Three-photon Rabi model with a Kerr term: which of two sectors lies lower

A doublet (σz = ±1, σ₊ = σ₋† = |↑⟩⟨↓|) couples to an untruncated oscillator a. In units of a's quantum,
H = a†a + 0.1σz + 0.2a†²a² + 0.05(a³ + a†³)(σ₊ + σ₋).
E₁ is the lowest energy among the states that H connects to |0,↓⟩ (no quanta), and E₂ the same for |0,↑⟩. Enclose E₂ − E₁.

Bounds are rounded outwards (lower ones down, upper ones up), and pivots are rounded down. Gaps come from the printed numbers.

First sector. a³σ₊ annihilates |0,↓⟩, and a†³σ₊ and a†³σ₋ alternately generate |0,↓⟩, |3,↑⟩, |6,↓⟩, |9,↑⟩, |12,↓⟩, …. In this chain d(n) = ⟨n|H|n⟩ and β(n) = ⟨n−1|H|n⟩², counting sites from 0.
|6j,↓⟩: d(2j) = 6j − 0.1 + 0.2(6j)(6j−1) = 7.2j² + 4.8j − 0.1, β(2j) = 0.0025(6j)(6j−1)(6j−2).
|6j+3,↑⟩: d(2j+1) = (6j+3) + 0.1 + 0.2(6j+3)(6j+2) = 7.2j² + 12j + 4.3, β(2j+1) = 0.0025(6j+3)(6j+2)(6j+1).
Thus d = −0.1, 4.3, 11.9, 23.5, 38.3, 57.1, 79.1, 105.1, … and β = 0, 0.015, 0.3, 1.26, 3.3, 6.825, 12.24, 19.95, ….

Second sector. a³σ₋ annihilates |0,↑⟩, and a†³σ₋ and a†³σ₊ alternately generate |0,↑⟩, |3,↓⟩, |6,↑⟩, |9,↓⟩, |12,↑⟩, ….
|6j,↑⟩: d(2j) = 6j + 0.1 + 0.2(6j)(6j−1) = 7.2j² + 4.8j + 0.1, β(2j) = 0.0025(6j)(6j−1)(6j−2).
|6j+3,↓⟩: d(2j+1) = (6j+3) − 0.1 + 0.2(6j+3)(6j+2) = 7.2j² + 12j + 4.1, β(2j+1) = 0.0025(6j+3)(6j+2)(6j+1).
Thus d = 0.1, 4.1, 12.1, 23.3, 38.5, 56.9, 79.3, 104.9, … and β = 0, 0.015, 0.3, 1.26, 3.3, 6.825, 12.24, 19.95, ….

In the first sector, ψ = (50, −1) has Σψ² = 2501 and Σdψ² = −250 + 4.3 = −245.7, and the links subtract 2(50√0.015) ≥ 12.2, so ⟨H⟩ ≤ (−245.7 − 12.2)/2501 ≤ −0.103. For any weight q > 0, a link can lower the energy by at most qψ(n)² + (β/q)ψ(n−1)², by a completed square. So H ≥ diag R, with R(n) = d(n) − q(n) − β(n+1)/q(n+1) and q(0) = 0. In the second sector, q(2j) = 0.2(6j)(6j−1) and q(2j+1) = 0.2(6j+3)(6j+2) give
R(2j) = 7.2j² + 4.8j + 0.1 − 0.2(6j)(6j−1) − 0.0125(6j+1) = 5.925j + 0.0875,
R(2j+1) = 7.2j² + 12j + 4.1 − 0.2(6j+3)(6j+2) − 0.0125(6j+4) = 5.925j + 2.85.
Beyond site 3, R(n) ≥ R(4) = 11.9375 ≥ x = 0.095, so there the pivots of H − x, eliminated inwards by p(n) = d(n) − x − β(n+1)/p(n+1), are at least q(n). From q(4) = 26.4, rounding down:
p(3): 23.205 − 3.3/26.4 → 23.08
p(2): 12.005 − 1.26/23.08 → 11.95
p(1): 4.005 − 0.3/11.95 → 3.979
p(0): 0.005 − 0.015/3.979 → 0.001
All are positive, so E₂ ≥ 0.095 > −0.103 ≥ E₁.

Conversely, for E₂, ψ = (20, −1) has Σψ² = 401 and Σdψ² = 40 + 4.1 = 44.1, and the links subtract 2(20√0.015) ≥ 4.89, so ⟨H⟩ ≤ (44.1 − 4.89)/401 ≤ 0.098. For E₁, q(2j) = 0.2(6j)(6j−1) and q(2j+1) = 0.2(6j+3)(6j+2) give
R(2j) = 7.2j² + 4.8j − 0.1 − 0.2(6j)(6j−1) − 0.0125(6j+1) = 5.925j − 0.1125,
R(2j+1) = 7.2j² + 12j + 4.3 − 0.2(6j+3)(6j+2) − 0.0125(6j+4) = 5.925j + 3.05.
Beyond site 3, R(n) ≥ R(4) = 11.7375 ≥ x = −0.105, and from q(4) = 26.4:
p(3): 23.605 − 3.3/26.4 → 23.48
p(2): 12.005 − 1.26/23.48 → 11.951
p(1): 4.405 − 0.3/11.951 → 4.379
p(0): 0.005 − 0.015/4.379 → 0.001
Hence 0.198 ≤ E₂ − E₁ ≤ 0.098 + 0.105 = 0.203.

With more digits, and the two gaps' sum relative to the splitting of about 0.200:
last site kept | E₁ | E₂ | both gaps/splitting | decided | time
1 | [−0.103446, −0.103406] | [0.096206, 0.096254] | 4.4e-4 | yes | 8 ms
2 | [−0.10342603, −0.10342588] | [0.09622982, 0.09623000] | 1.7e-6 | yes | 10 ms
3 | [−0.1034259710, −0.1034259704] | [0.0962298900, 0.0962298907] | 6.5e-9 | yes | 8 ms
So 0.1996558604 ≤ E₂ − E₁ ≤ 0.1996558617 from the last row, against 0.2 without the coupling. The last row's upper states have ⟨a†a⟩ ≈ 0.00236 and ⟨σz⟩ ≈ −0.998, against ⟨a†a⟩ ≈ 0.00285 and ⟨σz⟩ ≈ 0.998 (uncertified).

With the couplings scaled by λ:
λ | E₂ − E₁
0.25 | [0.1999, 0.2000]
0.5 | [0.1999, 0.2000]
0.75 | [0.1998, 0.1999]
1 | [0.1996, 0.1997]
1.25 | [0.1994, 0.1995]
1.5 | [0.1992, 0.1993]
2 | [0.1985, 0.1986]